Four spin-polarized electrons on Haldane's sphere at 2l = 12 with Coulomb repulsion

N = 4 spin-polarized electrons share the 13 orbitals of one Landau level on a sphere, a finite shell with l = 6. That is the value 2l = (7/2) N − 2 of Jain's ν = 2/7 state. With n_m the number of pairs of angular momentum 2l − m (m odd), and Haldane's pseudopotentials V_m as coefficients,
H = 0.4868 n₁ + 0.3176 n₃ + 0.2622 n₅ + 0.2351 n₇ + 0.2206 n₉ + 0.2136 n₁₁.
These are the rounded values for 1/r (in units of e²/εℓ) in the n = 0 Landau level, with r the chord in magnetic lengths ℓ and radius √6. There is no neutralizing background. Bound the ground-state energy E.

Bounds are rounded outwards (lower ones down, upper ones up), and the certificate's constant down. Gaps come from the printed numbers, and the shares of the excess are rounded to sum to 100%.

The 6 numbers n_m ≥ 0 sum to 6. Spread evenly over the pair states they give 1.99499, the mean energy of all 715 states. The occupations 1000000111000 of the L_z orbitals give E ≤ 1.73809. An unrestricted determinant (60 ms) gives E ≤ 1.67065. The best vector in 43 occupation states (10 ms) gives E ≤ 1.59819. Gaps to the best upper bound are given as shares of the 0.39680 gained below that mean.

Minimizing ⟨H⟩ over mean n_m, under conditions that every state obeys, bounds E from below. The rank-k density multipole has the square G_k = 4 + 2 Σ R_k(m) n_m ≥ 0, where the 6j symbol in R_k(m) = 13(−1)^m{6 6 12−m; 6 6 k} makes it a polynomial in x = (12 − m)(13 − m)/84 − 1: R₁ = x, R₂ = (84 x² + x − 28)/55.
With G₁ alone, the minimum 1.57320 has n₅ = 6, where R₁ ≈ −0.333 and G₁ = 0. Dually, with rounded multipliers, every V_m ≥ 0.2914 + 0.0876 R₁, and Σ R_k n_m ≥ −2, so E ≥ 6·0.2914 − 2·0.0876 ≥ 1.57320.
With G₁ and G₂ alone, the minimum 1.57598 has n₃ ≈ 0.112, n₅ ≈ 5.82 and n₁₁ = 7/99, where R₂ ≈ −0.500, −0.345, 0.929 and G₁ = G₂ = 0. Dually, again with rounded multipliers, every V_m ≥ 0.3259 + 0.1515 R₁ + 0.0383 R₂, so E ≥ 6·0.3259 − 2·0.1898 ≥ 1.57580.
With G₁, …, G₅ alone, the minimum 1.57691 has n₃ ≈ 0.186, n₅ ≈ 5.57 and n₇ ≈ 0.243, where R₅ ≈ 0.263, −0.377, 0.211 and G₁ = G₅ = 0.
With G₁, …, G₁₀ alone, the minimum 1.57920 has n₃ ≈ 0.301, n₅ ≈ 5.31 and n₇ ≈ 0.393, where R₉ ≈ −0.139, −0.389, 0.263 and G₁ = G₉ = 0.
Each row gives the bound, and the multipole that its minimum violates most, both from unrounded n_m.
conditions | E ≥ | gap | worst multipole | time
G_k, k ≤ 1 | 1.57320 | 6.3% | G₉ = −0.66 | <1 ms
G_k, k ≤ 2 | 1.57598 | 5.6% | G₉ = −0.54 | <1 ms
G_k, k ≤ 3 | 1.57598 | 5.6% | G₉ = −0.54 | <1 ms
G_k, k ≤ 4 | 1.57598 | 5.6% | G₉ = −0.54 | <1 ms
G_k, k ≤ 5 | 1.57691 | 5.4% | G₉ = −0.25 | <1 ms
G_k, k ≤ 6 | 1.57691 | 5.4% | G₉ = −0.25 | <1 ms
G_k, k ≤ 8 | 1.57691 | 5.4% | G₉ = −0.25 | <1 ms
G_k, k ≤ 10 | 1.57920 | 4.8% | all ≥ 0 | <1 ms
Onsager's choice, subtracting the potential's own multipole expansion, gives 0.63157 (gap 244%).

A rounded certificate for the full linear program subtracts
0.063 G₁ + 0.009 G₉
from H, leaving the constant −0.288000 and pair energies ≥ 0.311093. So E ≥ 6·0.311093 − 0.288000 ≥ 1.57855. The best trial state's excess of 0.01964 over that sits, by unrounded values, in G₉ (69%), n₉ (24%) and n₁₁ (3%), with the other 4% in smaller terms. The unrounded certificate, which isn't printed, proves the stronger 1.57920.

For cubic O, O†O + OO† has no three-body part, so it constrains the n_m too. Its positivity for O = a†a†a† (T1: 13 blocks up to 2×2, 20 ms) leaves the bound as it is. Adding O = a†a†a (T2: 17 blocks up to 6×6, 50 ms) gives 1.59730 (gap 0.22%). In all, 1.59730 ≤ E ≤ 1.59819, with the lower bound from the run with T2, whose own certificate isn't printed.

The mean n_m at each optimum, and the structure factor from all the unrounded n_m (uncertified):
m | x | spread evenly | linear program | + T1, T2 | best trial
1 | 0.57 | 1.77 | 0 | 0.00 | 0.0002
3 | 0.07 | 1.46 | 0.30 | 1.16 | 1.19
5 | −0.33 | 1.15 | 5.31 | 3.49 | 3.44
7 | −0.64 | 0.85 | 0.39 | 1.11 | 1.11
9 | −0.86 | 0.54 | 0 | 0.24 | 0.23
11 | −0.98 | 0.23 | 0 | 0.00 | 0.03
G_k/4 for k = 1, …, 12, linear program: 0, 0.03, 2.13, 1.14, 0.08, 1.21, 1.77, 0.79, 0, 0.20, 0.70, 0.95.
+ T1, T2: 0.00, 0.24, 1.78, 1.06, 0.65, 1.08, 1.21, 0.77, 0.37, 0.36, 0.60, 0.88.
Best trial: 0.00, 0.25, 1.76, 1.08, 0.65, 1.08, 1.19, 0.77, 0.38, 0.36, 0.61, 0.87.

Adding ⟨H⟩ ≤ 1.59823 (just above the upper bound) and extremizing each quantity proves that every ground state has ⟨n₁⟩ ≤ 0.02, 1.12 ≤ ⟨n₃⟩ ≤ 1.24, 6.86 ≤ ⟨G₃⟩ ≤ 7.22 and G₁ ≤ 0.0137. As L(L + 1) = 42 G₁, its angular momentum is L = 0, out of a possible 18.